The ground-state spin of Mn₇ as a 7-site fragment of the triangular lattice

Sites 1, 3, 6, 7 are Mn²⁺ (s = 5/2); site 2 is Mn⁴⁺ (s = 3/2); sites 4, 5 are Mn³⁺ (s = 2). H = Σ J Sᵢ·Sⱼ over 9 bonds (model values, cm⁻¹):
J = 30 on 2–4, 2–5
J = 8 on 1–2, 2–3
J = −8 on 4–5
J = 4 on 1–4, 3–5, 4–6, 5–7
Without diagonalizing, which total spin from 1/2 to 31/2 has the least energy E(S)? M is the total Sᶻ.

Bounds are rounded outwards (lower ones down, upper ones up). Differences and the percentage come from the printed bounds.

Lieb–Mattis fails on the loop 1–2–4–1, with its 3 antiferromagnetic bonds. A best collinear state turns 2, 6, 7 down and frustrates 1–4, 3–5, for an energy −352 + 2×40 = −272 and |M| = 5/2.

S(A) sums the spins on the sites A, and a ⊗ b → c gives the sizes of two spins and of their sum. In a coupled state Sᵢ acts as gᵢS(A) (projection theorem), with g = 1 at first. Joining A to B adds the energy K times the product S(A)·S(B), where K = Σ J gᵢgⱼ over the bonds between them:
  Align S(1,3) to 5: g = 1/2.
  Align S(2,6,7) to 13/2: g = 3/13 for s = 3/2 and 5/13 for s = 5/2.
  Align S(4,5) to 4: g = 1/2, inner bonds −8×4 = −32.
  S(2,6,7) with S(4,5), 13/2 ⊗ 4 → 5/2: product (8.75 − 48.75 − 20)/2 = −30, K = 2×30×(3/13)×(1/2) + 2×4×(5/13)×(1/2) = 110/13, energy −3300/13; g scales by (48.75 − 30)/8.75 = 15/7 and −8/7.
  S(1,3) with S(2,4,5,6,7), 5 ⊗ 5/2 → 5/2: product (8.75 − 30 − 8.75)/2 = −15, K = 2×8×(45/91)×(1/2) + 2×4×(−4/7)×(1/2) = 152/91, energy −2280/91.
So min E ≤ −32 − 3300/13 − 2280/91 = −28292/91, with S = 5/2. A matrix-product state certifies E(5/2) ≤ −315.33. Any sector with a lower bound above that is out.

Split H − 24M into solvable pieces, whose minima add up to a lower bound. M′ is a piece's own M:
  −8 S₄·S₅ is least at 2 ⊗ 2 → 4: 8×(−4) = −32
  3 S₄·S₆ − 10.5M′ is least at 2 ⊗ 5/2 → 5/2: 3×(−3) − 10.5×(5/2) = −35.25; likewise S₅·S₇
  2 S₂·S(1,3) − 9M′ is least at 3/2 ⊗ 5 → 7/2: 2×(−9) − 9×(7/2) = −49.5
  21 S₂·S(4,5) is least at 3/2 ⊗ 4 → 5/2: 21×(−7.5) = −157.5
  3 S₂·S(1,4,5) is least at 3/2 ⊗ 13/2 → 5: 3×(−11.25) = −33.75; likewise S₂·S(3,4,5)
  S₄·S(1,6) − 6M′ is least at 2 ⊗ 5 → 5: −3 − 6×5 = −33; likewise S₅·S(3,7)
  1.5 S(1,2,4)² − 7.5M′ is least at spin 2: 1.5×6 − 7.5×2 = −6; likewise S(2,3,5)²
Bonds in several pieces get their full J: 2×3 + 2 = 8 on 1–2; 3 + 1 = 4 on 1–4, 4–6; 21 + 3×3 = 30 on 2–4 (and bonds equivalent by symmetry). The pieces' fields total 9 + 7.5 + 6 = 22.5 on 1, 3; 9 + 2×7.5 = 24 on 2; 10.5 + 7.5 + 6 = 24 on 4, 5; 10.5 + 6 = 16.5 on 6, 7. The field missing on single spins costs at most 2×1.5×(5/2) + 2×7.5×(5/2) = 45. Subtract the squares' s(s+1) terms, 55.5. The sum is −32 − 2×35.25 − 49.5 − 157.5 − 2×33.75 − 2×33 − 2×6 − 45 − 55.5 = −555.5, so at M = S, E(S) ≥ −555.5 + 24S. That reaches −315.33 at S ≈ 10.01, and excludes S ≥ 21/2.

A moment bound minimizes ⟨H⟩ requiring only ⟨O†O⟩ ≥ 0 for spin polynomials O of a given degree (at degree 3, scalars and vectors on connected sites), and that S² acts as S(S+1) in the moments used. Optimality adds two facts about a sector's lowest state: ⟨[H, Sᵢ·Sⱼ×Sₖ]⟩ = 0, and ⟨[O, [H, O]]⟩ ≥ 0 for O = Σ c Sᵢ·Sⱼ. Certified bounds on E(S) (costs are for S = 5/2), with a dash where one wasn't run:
S | multiplets | degree 1 (12 moments, <0.1 s) ≥ | degree 2 (135, <0.1 s) ≥ | + optimality (135, 0.2 s) ≥ | + degree 3 (479, 0.5 s) ≥ | trial ≤
1/2 | 636 | −414.58 | −312.24 | – | – | –
3/2 | 1180 | −419.67 | −314.11 | −314.00 | −313.37 | −313.33
5/2 | 1560 | −424.24 | −315.84 | −315.74 | −315.36 | −315.33
7/2 | 1740 | −422.66 | −315.37 | −315.32 | −314.56 | −314.51
9/2 | 1724 | −420.41 | −314.39 | – | – | –
11/2 | 1550 | −417.34 | −312.77 | – | – | –
13/2 | 1276 | −413.24 | −310.22 | – | – | –
15/2 | 965 | −407.82 | −306.12 | – | – | –
17/2 | 670 | −400.69 | −297.44 | – | – | –
19/2 | 425 | −391.41 | −285.54 | – | – | –
The spins not listed are already excluded.

Degree 1 removes none; degree 2 removes S = 1/2, 3/2 and 9/2 to 19/2; optimality removes S = 7/2. E(5/2) is enclosed to 0.03 cm⁻¹ (0.0095% of 315.33). So the ground state has S = 5/2, as the collinear state suggests. The lowest level of another spin lies between −314.56 + 315.33 = 0.77 and −314.51 + 315.36 = 0.85 cm⁻¹ higher.

Uncertified mean ⟨Sᶻᵢ⟩ at M = S = 5/2 in the last relaxation (trial state in brackets): 2.14 (2.14) on {1,3}, −0.82 (−0.82) on {2}, 1.08 (1.08) on {4,5}, −1.55 (−1.56) on {6,7}. Over all sites they add up to M, apart from rounding.